Delsarte–Yudin and Cohn–Woo three-point bounds for 14 axes on ℝP² with the frame potential (1 − r²)⁶

N = 14 undirected axes in ℝ³ act as classical particles. Two at an angle θ have the distance r = sin θ. The energy E sums (1 − r²)⁶ over all 91 pairs, and E₀ is its minimum.

Bounds are rounded outwards (lower ones down, upper ones up). The percentages that pairs and triples leave or close come from the printed bounds.

With t = cos²θ, a pair has f(t) = t⁶. The zonal polynomials of ℝP² are P₁ = (3t − 1)/2, P₂ = (35t² − 30t + 3)/8, P₃ = (231t³ − 315t² + 105t − 5)/16, P₄ = (6435t⁴ − 12012t³ + 6930t² − 1260t + 35)/128, … By the addition theorem, each structure factor S_k = 1 + (1/7) Σ_pairs P_k(t) is a sum of squares. For h = Σ c_k P_k,
E = 98 c₀ − 7 h(1) + Σ_pairs (f − h) + 7 Σ_(k≥1) c_k S_k,
so E₀ ≥ 98 c₀ − 7 h(1) if h ≤ f and c₁, c₂, … ≥ 0.

Where should h touch f? The uniform moments are ⟨t^j⟩ = 1/3, 1/5, 1/7, 1/9, … If S₁ to S_m vanished, a particle's 13 partners would have Σ t^j = 14⟨t^j⟩ − 1 = 11/3, 9/5, 1, 5/9, … up to j = m. Rule m, the Gauss or Radau quadrature for these sums, puts w partners at each root t of a polynomial. As f's derivatives are nonnegative, its Hermite interpolant there is an h ≤ f. Each has c_k ≥ 0, and proves E₀ ≥ 7 Σ w f. The last column is the rule's own 1 + Σ w P_(m+1)(t), which no real configuration can make negative. All entries are calculated from the unrounded t and w.
m | polynomial | t (w) | f(t) | lower bound | S_(m+1)
1 | 39t − 11 | 11/39 (13) | 0.0005035 | 0.04 | −3.4
2 | t(55t − 27) | 0 (5.53), 0.491 (7.47) | 0, 0.01400 | 0.731 | −1.7
3 | 70t² − 45t + 3 | 0.076 (7.54), 0.567 (5.46) | 1.859×10⁻⁷, 0.03334 | 1.273 | 0.51
At m = 4, the rule has a root outside (0, 1). Rule 3 has S₅ = 4.3, S₆ = −1.1, S₇ = 0.62, S₈ = 0.90, S₉ = 1.6. Imposing S_k ≥ 0 up to k = 16 gives 1.318.

For an explicit h of degree 3, round the nodes to 0.1, 0.1, 0.55, 0.55 (doubled where h is tangent). Calculated unrounded and shown to 5 decimals (or to one digit where that would give 0), f's divided differences are
order 0: 1×10⁻⁶, 1×10⁻⁶, 0.02768, 0.02768
order 1: 0.00006, 0.06151, 0.30197
order 2: 0.13656, 0.53436
order 3: 0.884
h = 1×10⁻⁶ + 0.00006(t − 0.1) + 0.13656(t − 0.1)² + 0.884(t − 0.1)²(t − 0.55)
= −0.0035 + 0.07883t − 0.52644t² + 0.884t³
= 0.04377 + 0.17268 P₁ + 0.1552 P₂ + 0.06123 P₃.
Here f − h = (t − 0.1)²(t − 0.55)² f⁽⁴⁾(ξ)/24 ≥ 0, h(1) = 0.43288 and E₀ ≥ 1.25.

Could real particles follow rule 3? Call its shells A, B. The polynomials ℓ_a = Σ ℓ_ak P_k that are 1 on shell a and 0 on the others are 0.4758 − 1.3557 P₁, 0.5242 + 1.3557 P₁. Sums of their products would be uniform averages, so a pair in shell c, at t, would carry 14 Σ ℓ_ak ℓ_bk P_k(t)/n_k − ℓ_a(1)δ_bc − ℓ_b(1)δ_ac triangles with the other sides a and b, where n_k = 1, 5 counts harmonics. The table uses the unrounded t and ℓ.
ab on c | Gram determinant (best signs) | count
AA on A | 0.815 | 2.939
AB on A | 0.395 | 3.602
BB on A | 0.102 | 1.857
AA on B | 0.395 | 4.975
AB on B | 0.102 | 2.566
BB on B | 0.153 | 1.893
The counts aren't all integers.

For three distinct particles x, y, z let u = x·y, v = x·z, p = y·z − uv and q = (1 − u²)(1 − v²). The zonal polynomials of the azimuths about x become Q₀ = 1, Q₁ = p, Q₂ = 2p² − q, Q₃ = 4p³ − 3pq, Q₄ = 8p⁴ − 8p²q + q², Q₅ = 16p⁵ − 20p³q + 5pq², … Averaged over triples, for i, j of the parity of k, M_k[i, j] = 12⟨u^i v^j Q_k⟩ + ⟨u^(i+j) (1 − u²)^k⟩ is positive semidefinite, by the same addition theorem, and the Gram determinant requires q ≥ p². A semidefinite program adds this up to total degree D, and interval arithmetic verifies its bound.
D | moments | nearest shells t (w) with w > 0.06, uncertified | lower bound | seconds
12 | 33 | 0.04 (3.2), 0.08 (2), 0.16 (2.6), 0.58 (5.2) | no gain | 0.6
16 | 63 | 0.09 (7.8), 0.57 (5.2) | 1.3325 | 0.7
20 | 107 | 0.09 (7.8), 0.57 (5.2) | 1.3625 | 4.9
24 | 168 | 0.03 (2.7), 0.1 (4.2), 0.25 (1), 0.54 (2.2), 0.6 (3) | 1.3725 | 27
At D = 16, 20 and 24 the partners aren't all resolved into sharp shells. Each t is a group's mean, and the rms spread about the means is 0.05, 0.06 and 0.02.

The best of 1000 numerical descents has, numerically, the point group C2h, 8 kinds of site and the Delaunay coordinations 5 (×6), 6 (×8), with t from 0.002 to 0.654. Its verified energy gives 1.3725 ≤ E₀ ≤ 1.4279. Pairs alone leave 7.7% of the upper bound. Triples close 0% of that at D = 12, 13.2% at D = 16, 40.5% at D = 20 and 49.6% at D = 24, leaving 3.9%.

At D = 20 the gain over pairs (uncertified) falls to 94% without M₀, 32% without M₁, 34% without M₂, 30% without M₃, 66% without M₄ and 71% without M₅. It stays above 95% without q ≥ p². These tests don't cover the other constraints. At D = 24, S₁ to S₇ are 0.0037, 0.0062, 0.00091, 0.88, 3.2, 0.17, 0.15 in the relaxed optimum and 0.0077, 0.0060, 0.017, 0.99, 2.9, 0.28, 0.31 in the trial. On the trial, the certificate's slack comes from penalized triangles (23%), M₄ (16%), M₅ (12%), M₃ (12%), M₁ (9%), M₆ (7%), M₈ (6%) and smaller terms (15%).